Building the Kantorovich potential of four electrons on 11 sites of a triangular lattice

A finite lattice model has four electrons, at most two per site. Along two unit vectors at 60°, the sites are A (2,0), B (3,0), C (0,1), D (1,1), E (2,1), F (0,2), G (1,2), H (2,2), J (3,2), K (0,3), L (1,3):

     A B
  C D E
   F G H J
    K L

The softened Coulomb pair energy 240/(r + 2) is rounded to w = 80, 64, 60, 52, 48, 43 at squared distances r² = 1, 3, 4, 7, 9, 13. A pair on one site has w = 120. The mean occupations are ρ = A 0.5, B 0.65, C 0.3, D 0.35, E 0.45, F 0.25, G 0.3, H 0.35, J 0.4, K 0.2, L 0.25. A plan is a mixture of configurations (lists of occupied sites) with these means, and V is the least mean repulsion of any plan. No quantum state with these occupations has less.

The pair energies are
    A   B   C   D   E   F   G   H   J   K   L
A 120  80  64  80  80  60  64  60  52  52  52
B     120  52  64  80  52  60  64  60  48  52
C         120  80  60  80  64  52  43  60  52
D             120  80  80  80  64  52  64  60
E                 120  64  80  80  64  60  64
F                     120  80  60  48  80  64
G                         120  80  60  80  80
H                             120  80  64  80
J                                 120  52  64
K                                     120  80
L                                         120

Given any potential u on the sites, call a configuration's repulsion minus its sum of u its net energy. If c is the lowest of the 880 net energies, averaging gives V ≥ c + Σ u_i ρ_i. Start from the potential of ρ less the one unit of charge nearest the site (its own first), rounded: u = A 195, B 186, C 166, D 205, E 216, F 181, G 206, H 197, J 165, K 168, L 175. The lowest is AEFJ, with c = 368 − 195 − 216 − 181 − 165 = −389, so V ≥ −389 + 756.5 = 367.5.

If every lowest configuration has at most k electrons in a set S, but ρ(S) > k, raising u on S by δ gains δ(ρ(S) − k), until a fuller configuration ties. Each step scans many sets for an S with a large gain. It lists the configurations that are lowest, then one that ties with them soonest and its present net energy. A site written twice counts double, and is raised by 2δ.
1. S = ABL has ρ = 1.4 but gets 1 from AEFJ. ABFH has 2 there, at 376 − 195 − 186 − 181 − 197 = −383, so δ = 6. Now u = (201, 192, 166, 205, 216, 181, 206, 197, 165, 168, 181), c = −395, V ≥ 369.9.
2. S = G has ρ = 0.3 but gets none from ABFH, ABFL, AEFJ, AEFL, BCEL. ABGL has 1 there, at 388 − 201 − 192 − 206 − 181 = −392, so δ = 3. Now u = (201, 192, 166, 205, 216, 181, 209, 197, 165, 168, 181), c = −395, V ≥ 370.8.
3. S = ACDEGHK has ρ = 2.45 but gets at most 2 from ABFH, ABFL, ABGL, AEFJ, AEFL, BCEL, BDGJ. ACGJ has 3 there, at 347 − 201 − 166 − 209 − 165 = −394, so δ = 1. Now u = (202, 192, 167, 206, 217, 181, 210, 198, 165, 169, 181), c = −397, V ≥ 371.25.
4. S = EGH has ρ = 1.1 but gets 1 from ABFH, ABGL, ACGJ, AEFJ, AEFL, BCEL, BDGJ, BDHK. BCGH has 2 there, at 372 − 192 − 167 − 210 − 198 = −395, so δ = 2. Now u = (202, 192, 167, 206, 219, 181, 212, 200, 165, 169, 181), c = −399, V ≥ 371.45.
5. S = AABCDDEEGH has ρ = 4.2 but gets 4 from ABFH, ABGL, ACGJ, AEFJ, AEFL, BCEL, BCGH, BDGJ, BDHK. ABGH has 5 there, at 408 − 202 − 192 − 212 − 200 = −398, so δ = 1. Now u = (204, 193, 168, 208, 221, 181, 213, 201, 165, 169, 181), c = −403, V ≥ 371.65.

The lowest configurations can now be mixed into ρ, and such a plan attains the bound:
probability | configuration | repulsion | sum of u
0.2 | BDHK | 64 + 64 + 48 + 64 + 64 + 64 = 368 | 771
0.15 | ABFH | 80 + 60 + 60 + 52 + 64 + 60 = 376 | 779
0.15 | ACGJ | 64 + 64 + 52 + 64 + 43 + 60 = 347 | 750
0.15 | BCEL | 52 + 80 + 52 + 60 + 52 + 64 = 360 | 763
0.1 | AEFJ | 80 + 60 + 52 + 64 + 64 + 48 = 368 | 771
0.1 | AEGJ | 80 + 64 + 52 + 80 + 64 + 60 = 400 | 803
0.1 | BDEL | 64 + 80 + 52 + 80 + 60 + 64 = 400 | 803
0.05 | BDGJ | 64 + 60 + 60 + 80 + 52 + 60 = 376 | 779
Hence V = 0.2·368 + 0.15·376 + 0.15·347 + 0.15·360 + 0.1·368 + 0.1·400 + 0.1·400 + 0.05·376 = 371.65, which is 197.89 below the mean field, ½Σ_ij w_ij ρ_i ρ_j = 569.54. Relative to that 197.89, the gap was 2.1% initially, 0.88% after step 1, 0.20% after step 3 and 0.10% after step 4.

An error in the potential leaves the bound valid, at this price:
change | a lowest configuration | change in c | change in Σ u_i ρ_i | loss
u_B + 5 | ABFH | −5 | 3.25 | 1.75
u_B − 5 | ACGJ | 0 | −3.25 | 3.25
u_E + 5 | AEFH | −5 | 2.25 | 2.75
u_E − 5 | ABFH | 0 | −2.25 | 2.25
u_D + 5 | BDEL | −5 | 1.75 | 3.25
u_D − 5 | ABFH | 0 | −1.75 | 1.75
u_C + 5 | ACGJ | −5 | 1.5 | 3.5
u_C − 5 | ABFH | 0 | −1.5 | 1.5